14 + 4 unequal charges on the sphere S² with the long-range repulsion −r

18 classical particles lie on the unit sphere in ℝ³: 14 of kind A with charge q = 1 and 4 of kind B with charge q = 2. A pair at chord distance r has the energy qq′ times −r. Enclose the lowest total energy E₀.

Bounds are rounded outwards (lower ones down, upper ones up). Unless stated otherwise, gaps come from the printed bounds.

With t = x·y = 1 − r²/2, two unit charges have f(t) = −(2 − 2t)^(1/2). The zonal polynomials of S² are P₁ = t, P₂ = (3t² − 1)/2, P₃ = (5t³ − 3t)/2, P₄ = (35t⁴ − 30t² + 3)/8, … By the addition theorem, Σ_ij z_i z_j P_k(t_ij) ≥ 0 for any weights z.

First take z = q. Then any h = Σ c_k P_k ≤ f with c₁, c₂, … ≥ 0 gives E₀ ≥ [484c₀ − 30h(1)]/2, as Σq = 22 and Σq² = 30. That is the Delsarte–Yudin problem for M = 242/15 ≈ 16.133 equal particles. If their low multipoles vanished, a particle's partners would have Σ t^j = M⟨t^j⟩ − 1, with the uniform average ⟨t^j⟩, that is −1, 4.3778, −1, 2.2267, −1, 1.3048, … The best h of degree m touches f at the nodes t of their Gauss or Radau rule, with weights w, and proves 15 Σ w f. The table uses the unrounded t and w.
m | t (w) | f(t) | lower bound
1 | −0.066 (15.13) | −1.460 | −331.5
2 | −1 (3.73), 0.239 (11.41) | −2.000, −1.234 | −322.89
3 | −0.616 (7.34), 0.452 (7.8) | −1.798, −1.047 | −320.335
4 | −1 (1.57), −0.373 (7.37), 0.536 (6.19) | −2.000, −1.657, −0.9631 | −319.785
5 | −0.822 (3.58), −0.177 (6.27), 0.578 (5.28) | −1.909, −1.534, −0.9186 | −319.633
6 | −1 (0.12), −0.808 (3.54), −0.171 (6.21), 0.579 (5.26) | −2.000, −1.902, −1.531, −0.9178 | −319.631

A single h touches f at the same t for all pairs, whatever their charges. Instead give pairs of the kinds a and b their own h_ab = c_ab + Σ G_k[a, b] P_k ≤ f. If the matrices G_k are positive semidefinite, each multipole term T_k = ½ Σ_ij q_i q_j G_k[a_i, a_j] P_k(t_ij) is nonnegative, and E is a constant plus Σ_pairs qq′(f − h_ab) + Σ T_k. A certificate of degree 4, checked in interval arithmetic, is
h_AA = −1.34226 + 0.78 P₁ + 0.1606 P₂ + 0.0551 P₃ + 0.0167 P₄
h_AB = −1.34429 + 0.7715 P₁ + 0.1503 P₂ + 0.045 P₃ + 0.0104 P₄
h_BB = −1.34726 + 0.7631 P₁ + 0.1407 P₂ + 0.0369 P₃ + 0.0065 P₄
The G_k pass an exact positivity test, with determinants 5.8×10⁻⁶, 6.3×10⁻⁶, 8.2×10⁻⁶, 3.9×10⁻⁷. The constant is qq′c_ab for each pair, less ½q² Σ_k G_k[a, a] for each particle:
E₀ ≥ 91 × (−1.34226) + 112 × (−1.34429) + 24 × (−1.34726) − 7 × 1.0124 − 8 × 0.9472 = −319.70478.

Semidefinite programs give the best certificates. The middle columns are the dual optimum's nearest shell with at least 0.05 partners, as t (partners), and are uncertified.
degree | A around A | A around B | B around B | lower bound | seconds
1 | −0.028 (13) | −0.082 (14) | −0.138 (3) | −331.5 | 0.05
2 | 0.292 (10.21) | 0.215 (9.78) | 0.132 (2.71) | −322.83 | 0.09
4 | 0.619 (5.55) | 0.482 (5.11) | 0.353 (2.03) | −319.696 | 0.1
5 | 0.681 (4.4) | 0.503 (4.68) | 0.354 (2.06) | −319.5172 | 0.2
7 | 0.69 (4.4) | 0.541 (3.1) | 0.38 (2.66) | −319.4709 | 0.3
12 | 0.693 (4.34) | 0.537 (3.08) | 0.385 (2.65) | −319.4693 | 0.6
20 | 0.693 (4.34) | 0.538 (3.08) | 0.385 (2.65) | −319.4692 | 0.8

The best of 800 numerical descents (point group Cs) has its nearest pairs in these ranges (up to four in a row).
pairs | t (partners) | energy of all such pairs
A around A | 0.75 to 0.63 (3.57), 0.23 to −0.03 (3.43), −0.16 to −0.17 (0.57), −0.36 to −0.45 (1.86) | −126.4095
A around B | 0.56 to 0.51 (5.25), 0.01 to −0.17 (4.5), −0.24 to −0.25 (0.75), −0.57 (0.5) | −155.9094
B around B | 0.39 (1), −0.35 (1), −0.69 (0.5), −0.91 (0.5) | −37.1357
So −319.4692 ≤ E₀ ≤ −319.4546. Relative to the correlation energy (the 16.79 saved over random positions), the gap is 1.1% with a single h of degree 6, and with matrices 72% at degree 1, 20% at 2, 1.4% at 4, 0.37% at 5, 0.097% at 7, 0.088% at 12 and 0.087% at 20.

From unrounded values, the last gap comes from T₃ (25%), f − h on BB pairs (20%), f − h on AA pairs (15%), T₇ (9%) and other terms, each no larger (31% in all). In the degree-20 certificate, the top eigenvectors of G₁, G₂, …, times the charges, weight a B 1.97, 1.82, 1.54, 1.08 times as much as an A, against the charge ratio 2.